Bounds on the spin states of a ligand-centred triangle of ions of spin 1/2, 1 and 1, with an extra electron

The cluster has seven orbitals and 10 electrons, with model parameters in eV:
- ion A: orbital d₁ at ε = −1; U = 5
- ions B and C: orbitals d₁ and d₂ at ε = −4.4; U = 5, J = 0.8
- ligand L: orbitals x and y at ε = 0; no interaction
Each atom has Σ εᵢnᵢ + U Σ nᵢ↑nᵢ↓, plus Kanamori's (U − 5J/2)nᵢnⱼ − 2J Sᵢ·Sⱼ + J(c†ᵢ↑c†ᵢ↓cⱼ↓cⱼ↑ + h.c.) for each pair of its orbitals. The hopping −t Σσ (c†ᵢσ cⱼσ + h.c.) has t = 0.6 for A(d₁)–L(x); t = −0.3 for B(d₁)–L(x) and C(d₁)–L(x); t = 0.52 for B(d₁)–L(y); t = −0.52 for C(d₁)–L(y).

E(S) is this finite model's lowest energy with total spin S, measured from −9.4 eV, the rounded minimum without hopping. Which spin is lowest, and how much of the Hilbert space does a proof need?

Bounds are rounded outwards (lower ones down, upper ones up, after a tiny safety margin that can shift even round values). Differences and percentages come from the printed numbers.

Write n(s) for an atom with n electrons and spin s. The atomic multiplets used below are
- A: 0(0) at 0; 1(1/2) at −1; 2(0) at 3
- B and C: 1(1/2) at −4.4; 2(1) at −6.2; 2(0) at −4.6 and −3; 3(1/2) at −2.2; 4(0) at 4.4
- L: 0 for any filling

Sort the states of spin S into classes by the multiplet on each atom, merging classes that differ by a symmetry of the bond pattern. If a state's parts have lengths xₖ, then ⟨H⟩ ≥ Σ fₖxₖ² − 2Σ τₖₗxₖxₗ, where fₖ is class k's atomic energy and τₖₗ, for l < k, is the norm of the hopping between two classes. So this comparison matrix's lowest eigenvalue bounds E(S) from below. H also conserves the parity of the electron count in each of {A(d₁), B(d₁), C(d₁), L(x), L(y)}, B(d₂) and C(d₂), so each parity sector can have its own matrix, and E(S) is at least the least of their bounds. Numerically a lowest state lies in (odd, even, odd) for S = 0 and (even, odd, odd) for S = 1 and 2. There the matrix has 24 classes for S = 0, 11 classes for S = 1 and five classes for S = 2, of which the table lists the main ones.

class | A B C L | f | τ to earlier rows, S = 0 | τ to earlier rows, S = 1 | τ to earlier rows, S = 2 | x² at the bound, S = 2 | true weight
1 | 1(1/2) 3(1/2) 2(1) 4(0) | 0 | – | – | – | 0.547 | 0.626
2 | 2(0) 2(1) 2(1) 4(0) | 0 | no such state | – | – | 0.382 | 0.313
3 | 1(1/2) 3(1/2) 2(0) 4(0) | 1.6 | – | – | no such state | – | –
4 | 2(0) 2(1) 2(0) 4(0) | 1.6 | no such state | – | no such state | – | –
5 | 1(1/2) 3(1/2) 2(0) 4(0) | 3.2 | – | no such state | no such state | – | –
6 | 1(1/2) 3(1/2) 3(1/2) 3(1/2) | 4 | 0.600 to 1, 0.671 to 3, 0.600 to 5 | 0.735 to 1, 0.671 to 3 | 0.735 to 1 | 0.017 | 0.020
7 | 2(0) 3(1/2) 2(1) 3(1/2) | 4 | 0.600 to 1 | 0.600 to 1, 0.849 to 2, 0.600 to 4 | 0.600 to 1, 0.849 to 2 | 0.053 | 0.040
8 | 0(0) 3(1/2) 3(1/2) 4(0) | 5 | 0.849 to 6 | 0.849 to 6 | no such state | – | –
9 | 2(0) 3(1/2) 2(0) 3(1/2) | 5.6 | 0.600 to 3 | 0.600 to 3, 0.600 to 4 | no such state | – | –
10 | 2(0) 3(1/2) 1(1/2) 4(0) | 5.8 | 0.735 to 7, 0.424 to 9 | 0.735 to 7, 0.424 to 9 | no such state | – | –
11 | 1(1/2) 4(0) 2(1) 3(1/2) | 6.6 | 0.600 to 1 | no such state | no such state | – | –
12 | 2(0) 3(1/2) 3(1/2) 2(0) | 8 | 0.849 to 6, 0.735 to 7, 0.520 to 9 | 0.849 to 6, 0.901 to 7, 0.520 to 9 | no such state | – | –
13 | 2(0) 3(1/2) 3(1/2) 2(1) | 8 | 0.600 to 6, 0.300 to 7, 0.735 to 9 | 0.600 to 6, 0.735 to 7, 0.600 to 9 | 0.600 to 6, 0.849 to 7 | 0.001 | 0.0009
14 | 1(1/2) 4(0) 3(1/2) 2(0) | 10.6 | 0.849 to 6, 0.735 to 11 | no such state | no such state | – | –

With their entries unrounded, the whole matrices' lowest eigenvalues are at least −0.256, −0.355 and −0.318. Next, keep all states below a cut in f. Alone they give an upper bound. Keeping their coupling to the rest, whose own block is replaced by floors from its comparison matrix, gives a lower bound. For S = 2 the cuts keep 5, 5, 21, 29 and 35 of 35 states. The last row is a verified diagonalization, and the others took 0.7 s in all.

method | E(0) | E(1) | E(2)
classes by charge alone | ≥ −0.537 | ≥ −0.482 | ≥ −0.353
classes by multiplet | ≥ −0.367 | ≥ −0.416 | ≥ −0.353
classes by multiplet and parity | ≥ −0.325 | ≥ −0.355 | ≥ −0.318
cut at 1 eV | [−0.325, 0.001] | [−0.355, 0.001] | [−0.270, 0.001]
cut at 3 eV | [−0.325, 0.001] | [−0.355, 0.001] | [−0.270, 0.001]
cut at 6 eV | [−0.236, −0.222] | [−0.243, −0.236] | [−0.262, −0.254]
cut at 10 eV | [−0.234, −0.229] | [−0.243, −0.242] | [−0.262, −0.261]
cut at 16 eV | [−0.234, −0.233] | [−0.243, −0.242] | [−0.262, −0.261]
all states | [−0.2333, −0.2332] | [−0.2430, −0.2429] | [−0.2617, −0.2616]

For S = 2 the multiplet bound in the sector shown misses the last row's upper end by 0.0564 eV, or 22% of |E(2)|, which measures the gain from hopping. Making the true state's couplings between classes all negative changes nothing, so the slack comes from its parts not attaining the norms and floors. The ground state is a quintet, and the triplet is 18.6 to 18.8 meV higher. Given its upper bound, the rows down to the cut at 6 eV already exclude the other spins shown. Comparing the bounds by multiplet and parity with each other would wrongly favour S = 1.

With every hopping scaled, the bound by multiplet and parity and a numerical eigenvector give these brackets.

factor | E(0) | E(1) | E(2) | width/|E(2)|
0.25 | [−0.0200, −0.0146] | [−0.0209, −0.0155] | [−0.0207, −0.0168] | 23%
0.5 | [−0.081, −0.058] | [−0.085, −0.061] | [−0.083, −0.066] | 26%
1.5 | [−0.742, −0.520] | [−0.843, −0.530] | [−0.679, −0.567] | 20%
2 | [−1.334, −0.916] | [−1.546, −0.922] | [−1.138, −0.964] | 18%